Two-dimensional CO¹³⁺ at a bond length of 2, odd in x: a moment bootstrap for the energy, and which identities to add

An electron moves in the xz plane around two fixed nuclei on the z axis: A, of charge 8, at z = −1, and B, of charge 6, at z = 1. Its distances are a from A and b from B. E is the lowest level that is odd in x. In atomic units, without the constant Coulomb energy between A and B,
  H = −∇²/2 + V, with V = −8/a − 6/b.
A large variational calculation gives E ≈ −17.2152 (computed), and the continuum for this symmetry starts at 0. The task is to prove a lower bound without a basis set.

The configurations are |a − b| ≤ 2 ≤ a + b. Let c = (a² + b² − 4)/(2ab), the cosine of the angle between the directions to A and B. The lowest state is unique and has no nodes beyond those that its symmetry forces, so it is χ times a function of a and b, where χ = x. As ∇²χ = 0, ∇²(χf) = χΔf, where Δf = ∇²f + 2∇χ·∇f/χ. Then
  |∇a|² = 1, |∇b|² = 1, ∇a·∇b = c, Δa = 3/a, Δb = 3/b.

Let ψ be the lowest state, ⟨X⟩ the mean of X with weight |ψ|², and g = ∇ ln(ψ/χ). For any function f, ⟨f(H − E)⟩ = 0, which after integrating by parts reads
  ⟨f|g|²/2 + f(V − E) − Δf/4⟩ = 0.
For any vector field Y, integrating by parts gives
  ⟨Y·g + div Y/2⟩ = 0,
where div includes the weight |χ|², so that div(h∇v) = ∇h·∇v + hΔv. Here Y and ∇f must stay bounded near the charges, have no jumps, and grow at most like a power, so that no boundary term is left. The bootstrap keeps a few of these identities, forgets that they come from a wave function, and allows any probability distribution of the configuration and of g that satisfies them. The bound is the lowest energy of any allowed distribution. An identity that this distribution already satisfies can't improve it alone. One that it violates may not either, if other distributions tie with it. To prove a bound, add the identities with multipliers, so that f and Y become sums. Completing the square in g gives
  ⟨f(V − E) − Δf/4 + div Y/2 − |Y|²/(2f)⟩ ≤ 0, provided that f ≥ 0.
So if the function in these brackets is nowhere negative with E₀ in place of E, then (E − E₀)⟨f⟩ ≥ 0, and E ≥ E₀. “Proved” means that this was verified rigorously for all configurations by Bernstein subdivision. Proved bounds are rounded down, and the gaps and their percentages come from the bounds and E as printed. Limits are for ε → 0⁺, and a vanishing probability can still add to a mean that is large there. The distributions are rounded, so they meet even the kept identities only to within about 3% of their terms.

Each round scans a list of 28 simple identities for single additions, taking each f with its matching Y. It also looks for groups, by adding all the identities up to some degree and, if they gain, dropping the least useful in turn. It sets aside additions that gain too little, are numerically doubtful, or would bring more than 6 new identities or 17 in all. Of the rest it keeps the one with the largest estimate of ln(old gap/new gap)/(n + 1), even if another has a better bound. Here n is the number of identities added, and the gap is to the computed E. Any other additions shown are picked afterwards, and only if their bounds are worse and don't nearly tie. The tests on the distributions also come afterwards, and play no part in the choice.

Start with (1), (2) and (3):
  (1) f = 1: ⟨|g|²⟩/2 − 8⟨1/a⟩ − 6⟨1/b⟩ − E = 0.
  (2) Y = ∇a: ⟨∇a·g⟩ + 3⟨1/a⟩/2 = 0.
  (3) Y = ∇b: ⟨∇b·g⟩ + 3⟨1/b⟩/2 = 0.
With f = 1 and Y = 5.4∇a + 4∇b, E ≥ −45 is proved, which leaves a gap of 28 to the computed E.
The allowed distribution with the lowest energy is about this one (computed), which no wave function has:
  probability 1 at a = 0.5, b = 2.5 (on the axis, on the side of A), with g = −5.4∇a − 4∇b
  probability 5.8ε at a = 2 + ε, b = ε (at B), with g = −5.4∇a − 4∇b
  probability 4.2ε at a = ε, b = 2 + ε (at A), with g = −5.4∇a − 4∇b

Round 1. Some of the candidate identities, tested on this distribution with E = −45:
  (4) f = a²: ⟨a²|g|²⟩/2 − 2 − 6⟨a²/b⟩ − 8⟨a⟩ − E⟨a²⟩ = 0.
    Here the left side is 11 − 2 − 140 − 4 + 11 ≈ −124.
  (5) Y = a²∇a: ⟨a²∇a·g⟩ + 5⟨a⟩/2 = 0.
    Here the left side is −2.35 + 1.25 ≈ −1.10.
  (6) Y = a²∇b: ⟨a²∇b·g⟩ + 3⟨a²/b⟩/2 + ⟨ac⟩ = 0.
    Here the left side is −2.4 + 35.0 + 0.5 ≈ 33.1.
  (7) f = ab: ⟨ab|g|²⟩/2 − 3⟨a/b⟩/4 − 3⟨b/a⟩/4 − 6⟨a⟩ − 8⟨b⟩ − ⟨c⟩/2 − E⟨ab⟩ = 0.
    Here the left side is 55.2 − 8.9 − 10.1 − 3.0 − 20.0 − 0.5 + 56.3 ≈ 69.0.
  (8) Y = ab∇a: ⟨ab∇a·g⟩ + 2⟨b⟩ + ⟨ac⟩/2 = 0.
    Here the left side is −11.8 + 5.0 + 0.3 ≈ −6.5.
  (9) Y = ab∇b: ⟨ab∇b·g⟩ + 2⟨a⟩ + ⟨bc⟩/2 = 0.
    Here the left side is −11.8 + 1.0 + 1.3 ≈ −9.5.
  (10) f = b: ⟨b|g|²⟩/2 − 3⟨1/b⟩/4 − 6 − 8⟨b/a⟩ − E⟨b⟩ = 0.
    Here the left side is 110 − 5 − 6 − 107 + 113 ≈ 105.
  (11) Y = b∇a: ⟨b∇a·g⟩ + 3⟨b/a⟩/2 + ⟨c⟩/2 = 0.
    Here the left side is −23.5 + 20.1 + 0.5 ≈ −2.9.
  (12) Y = b∇b: ⟨b∇b·g⟩ + 2 = 0.
    Here the left side is −23.5 + 2.0 ≈ −21.5.
Adding identities to those kept so far would give (computed):
  (4), (5) and (6): E ≥ −17.6
  (7), (8) and (9): no gain (meaning under about 1% of what is left to gain)
  (10), (11) and (12): E ≥ −18.0
Keep (4), (5) and (6). Leaving one of them out would give, for example (computed):
  (4) and (5) alone: no gain
  (4) and (6) alone: E ≥ −18.2
With f = 1 + 0.053a² and Y = (5.36 − 1.16a²)∇a + (0.051 + 1.2a²)∇b, E ≥ −17.64 is proved, which leaves a gap of 0.42.

Round 2. Some of the candidate identities:
  (13) Y = a∇b: ⟨a∇b·g⟩ + 3⟨a/b⟩/2 + ⟨c⟩/2 = 0.
  (14) f = a: ⟨a|g|²⟩/2 − 3⟨1/a⟩/4 − 8 − 6⟨a/b⟩ − E⟨a⟩ = 0.
  (15) Y = a∇a: ⟨a∇a·g⟩ + 2 = 0.
Adding identities to those kept so far would give (computed):
  (13): no gain
  (13), (14) and (15): E ≥ −17.40
  (10) and (11): E ≥ −17.31
Keep (10) and (11). Leaving one of them out would give, for example (computed):
  (11) alone: E ≥ −17.61
  (10) alone: E ≥ −17.56
With f = 1 + 1.24b + 0.0002a² and Y = (4.61 + 7b − 1.2a²)∇a + (0.91 + 1.2a²)∇b, E ≥ −17.315 is proved, which leaves a gap of 0.10.

Round 3. Some of the candidate identities:
  (16) f = b²: ⟨b²|g|²⟩/2 − 2 − 8⟨b²/a⟩ − 6⟨b⟩ − E⟨b²⟩ = 0.
  (17) Y = b²∇a: ⟨b²∇a·g⟩ + 3⟨b²/a⟩/2 + ⟨bc⟩ = 0.
  (18) Y = b²∇b: ⟨b²∇b·g⟩ + 5⟨b⟩/2 = 0.
  (19) f = a²b: ⟨a²b|g|²⟩/2 − 3⟨a²/b⟩/4 − 2⟨b⟩ − 6⟨a²⟩ − 8⟨ab⟩ − ⟨ac⟩ − E⟨a²b⟩ = 0.
  (20) Y = a²b∇a: ⟨a²b∇a·g⟩ + 5⟨ab⟩/2 + ⟨a²c⟩/2 = 0.
  (21) Y = a²b∇b: ⟨a²b∇b·g⟩ + 2⟨a²⟩ + ⟨abc⟩ = 0.
Adding identities to those kept so far would give (computed):
  (12): E ≥ −17.311
  (16), (17) and (18): E ≥ −17.287
  (19), (20) and (21): E ≥ −17.244
  (9): E ≥ −17.308
Keep (19), (20) and (21). Leaving one of them out would give, for example (computed):
  (19) and (20) alone: E ≥ −17.287
  (19) and (21) alone: E ≥ −17.284
With f = 1 + 0.453b − 0.0308a² + 0.036a²b and Y = (4.1654 + 3b − 1.05a² + 0.6a²b)∇a + (0.4393 + 1.1a² − 0.56a²b)∇b, E ≥ −17.245 is proved, which leaves a gap of 0.030.
The allowed distribution with the lowest energy is about this one (computed), which no wave function has:
  probability 0.4776 at a = 0.304, b = 2.304 (on the axis, on the side of A), with g = −5.42∇a − 0.21∇b
  probability 0.43 at a = 0.355, b = 1.645 (between A and B, on the side of A), with g = −5.2∇a − 0.26∇b
  probability 0.084 at a = 0.93, b = 2.15 (on the side of A), with g = −5.37∇a − 0.17∇b
  probability 0.007 at a = 0.01, b = 2 (on the side of A), with g = −5.33∇a − 0.23∇b
  probability 0.0008 at a = 3, b = 1 (on the axis, on the side of B), with g = −2.08∇a − 3.53∇b
  probability 0.0006 at a = 1.85, b = 0.15 (between A and B, on the side of B), with g = −1.36∇a − 3.99∇b

Round 4. Some of the candidate identities, tested on this distribution with E = −17.245:
  (22) Y = b³∇a: ⟨b³∇a·g⟩ + 3⟨b³/a⟩/2 + 3⟨b²c⟩/2 = 0.
    Here the left side is −47.2 + 46.7 + 2.3 ≈ 1.8.
  (13) as above.
    Here the left side is −0.249 + 0.303 + 0.040 ≈ 0.094.
  (14) as above.
    Here the left side is 5.36 − 2.68 − 8.00 − 1.21 + 6.55 ≈ 0.02.
  (15) as above.
    Here the left side is −2.01 + 2.00 ≈ −0.01.
Adding identities to those kept so far would give (computed):
  (22): E ≥ −17.2266
  (13): E ≥ −17.2314
  (13), (14) and (15): E ≥ −17.2305
Keep (22). With f = 1 + 0.103b − 0.064a² + 0.06a²b and Y = (4.993 + 0.6b − 1.12a² + 0.7a²b + 0.03b³)∇a + (0.194 + 0.9a² − 0.49a²b)∇b, E ≥ −17.2269 is proved, which leaves a gap of 0.012.
The allowed distribution with the lowest energy is about this one (computed), which no wave function has:
  probability 0.714 at a = 0.313, b = 2.073 (on the side of A), with g = −5.36∇a − 0.15∇b
  probability 0.15 at a = 0.48, b = 1.52 (between A and B, on the side of A), with g = −5.16∇a − 0.2∇b
  probability 0.052 at a = 1.03, b = 2.29 (on the side of A), with g = −5.51∇a + 0.032∇b
  probability 0.051 at a = 0.47, b = 2.47 (on the axis, on the side of A), with g = −5.55∇a − 0.099∇b
  probability 0.033 at a = 0.04, b = 1.96 (between A and B, on the side of A), with g = −5.32∇a − 0.16∇b

Round 5. Some of the candidate identities, tested on this distribution with E = −17.2269:
  (12) as above.
    Here the left side is −2.20 + 2.00 ≈ −0.20.
  (13) as above.
    Here the left side is −0.312 + 0.283 + 0.055 ≈ 0.026.
Adding identities to those kept so far would give (computed):
  (12): E ≥ −17.2258
  (13): E ≥ −17.2238
Keep (13). With f = 1 + 0.042b − 0.0946a² + 0.0627a²b and Y = (5.24632 + 0.2b − 1.24a² + 0.67a²b + 0.017b³)∇a + (0.09522 + 0.18a + 0.68a² − 0.36a²b)∇b, E ≥ −17.2241 is proved, which leaves a gap of 0.0089.
The allowed distribution with the lowest energy is about this one (computed), which no wave function has:
  probability 0.643 at a = 0.334, b = 2.102 (on the side of A), with g = −5.35∇a − 0.13∇b
  probability 0.18 at a = 0.5, b = 2 (on the side of A), with g = −5.32∇a − 0.16∇b
  probability 0.11 at a = 0.44, b = 1.56 (between A and B, on the side of A), with g = −5.24∇a − 0.19∇b
  probability 0.05 at a = 0.05, b = 1.95 (between A and B, on the side of A), with g = −5.33∇a − 0.096∇b
  probability 0.011 at a = 1.65, b = 2.55 (on the side of A), with g = −5.69∇a + 0.2∇b
  probability 0.006 at a = 2.04, b = 0.33 (on the side of B), with g = −1.52∇a − 3.96∇b

Round 6. Some of the candidate identities, tested on this distribution with E = −17.2241:
  (14) as above.
    Here the left side is 5.47 − 2.66 − 8.00 − 1.34 + 6.65 ≈ 0.12.
  (15) as above.
    Here the left side is −2.03 + 2.00 ≈ −0.03.
  (16) as above.
    Here the left side is 59 − 2 − 115 − 12 + 70 ≈ 0.
  (17) as above.
    Here the left side is −21.9 + 21.6 + 0.3 ≈ 0.0.
  (18) as above.
    Here the left side is −4.59 + 5.03 ≈ 0.44.
  (12) as above.
    Here the left side is −1.93 + 2.00 ≈ 0.07.
Adding identities to those kept so far would give (computed):
  (14) and (15): E ≥ −17.2227
  (16), (17) and (18): E ≥ −17.2226
  (12), (16) and (17): E ≥ −17.2215
  (12): E ≥ −17.2236
Keep (12), (16) and (17). Leaving one of them out would give, for example (computed):
  (12) and (17) alone: E ≥ −17.2229
  (12) and (16) alone: E ≥ −17.2236
With f = 1 + 0.6184b − 0.0635a² − 0.14b² + 0.0598a²b and Y = (4.8092 + 3.8b − 1.293a² − b² + 0.76a²b + 0.067b³)∇a + (0.4386 + 0.27a − 0.145b + 0.935a² − 0.52a²b)∇b, E ≥ −17.2217 is proved, which leaves a gap of 0.0065.
One more round was tried, but did not end in a better proved bound.

With 16 identities, the gap is 0.023% of the first one, and 0.038% of the binding energy.